Particular solutions in a notched hexagon

The vertices are A(3, 0), B(6, 1), C(10, 3), D(7, 3), E(8, 5) and F(0, 1), anticlockwise. Enclose the lowest eigenvalues of the continuum −∇² with hard walls.

Bounds are rounded outwards (lower ones down, upper ones up), and the relative error ε is rounded up.

In polar coordinates about a corner, with θ = 0 on the next side and continuous across the polygon, write [ν] = J_ν(1.34r) sin νθ. If ν is a multiple of 180°/angle, this vanishes on both adjacent sides. The sum u of the terms below solves −∇²u = 1.34²u exactly, and is fitted to be small on the walls. Every fit starts from an accurate finite-element estimate of the level.

corner | angle | terms | r, θ at (5, 2) | value there
A | 143.13° | 0.83[1.258] + 0.57[2.515] + 0.65[3.773] | 2.828, 26.6° | 0.4923
B | 171.87° | −0.3[1.047] + 0.31[2.095] + 0.17[3.142] − 0.11[4.189] | 1.414, 108.4° | −0.2345
C | 26.57° | 0.94[6.776] | 5.099, 11.3° | 0.2215
D | 296.57° | 0.72[0.607] + 0.31[1.214] − 0.77[1.821] − 0.41[2.428] + 0.94[3.035] − 0.01[3.642] | 2.236, 143.1° | 0.7968
E | 36.87° | −0.92[4.882] | 4.243, 18.4° | −0.3238
F | 45° | 0.29[4] | 5.099, 29.7° | 0.0507

side | u at its midpoint, corner by corner | proved bound on its size along the side
AB | 0.0789 + 0.0313 − 0.1776 + 0.0756 = 0.0082 | 0.018
BC | −0.024 − 0.085 + 0.105 − 0.017 = −0.021 | 0.030
CD | −0.097 + 0.071 − 0.010 + 0.031 = −0.005 | 0.025
DE | −0.1648 + 0.1664 − 0.0055 − 0.0053 = −0.0092 | 0.017
EF | 0.0731 − 0.1549 + 0.0795 = −0.0023 | 0.011
FA | 0.0950 − 0.1668 − 0.0848 + 0.1514 = −0.0052 | 0.012

On the disc of radius 1.25 about (5, 2), the angular mean of u is 1.003 J₀(1.34r), whose square integrates to 1.003²π×1.25²(J₀² + J₁²), with J₀ = 0.412 and J₁ = 0.576 at the rim. So ‖u‖ ≥ 1.57. Then ε = (wall maximum)√area/‖u‖ ≤ 0.030√18/1.57 ≤ 0.082, and Moler–Payne puts a level between 1.34²/(1 ± ε), in [1.65, 1.96]. It is λ₁, since finite elements prove λ₂ ≥ 2.68. Longer sums, with the wavenumber refitted, give:

terms | relative error ε | lower | upper | time
24 | 0.024 | 1.765 | 1.853 | 0.3 s
32 | 0.0039 | 1.802 | 1.817 | 0.3 s
40 | 0.0023 | 1.8048 | 1.8133 | 0.4 s
48 | 0.00058 | 1.8079 | 1.8101 | 0.5 s

With one corner left out and all 40 terms placed at the others, ε is 0.73 without D (ν = 0.607), 0.030 without B (ν = 1.047), 0.027 without A (ν = 1.258), 0.0020 without F (ν = 4), 0.0018 without C (ν = 6.776) and 0.0014 without E (ν = 4.882).

Higher levels are enclosed in the same way, and numbered by finite-element bounds on their neighbours.

level | the one before ≤ | the next ≥ | ε, 48 terms | enclosure
2 | 1.81 | 3.98 | 0.0014 | 2.7136 to 2.7213
3 | 2.72 | 5.64 | 0.0030 | 4.041 to 4.066
4 | 4.06 | 5.96 | 0.0081 | 5.733 to 5.827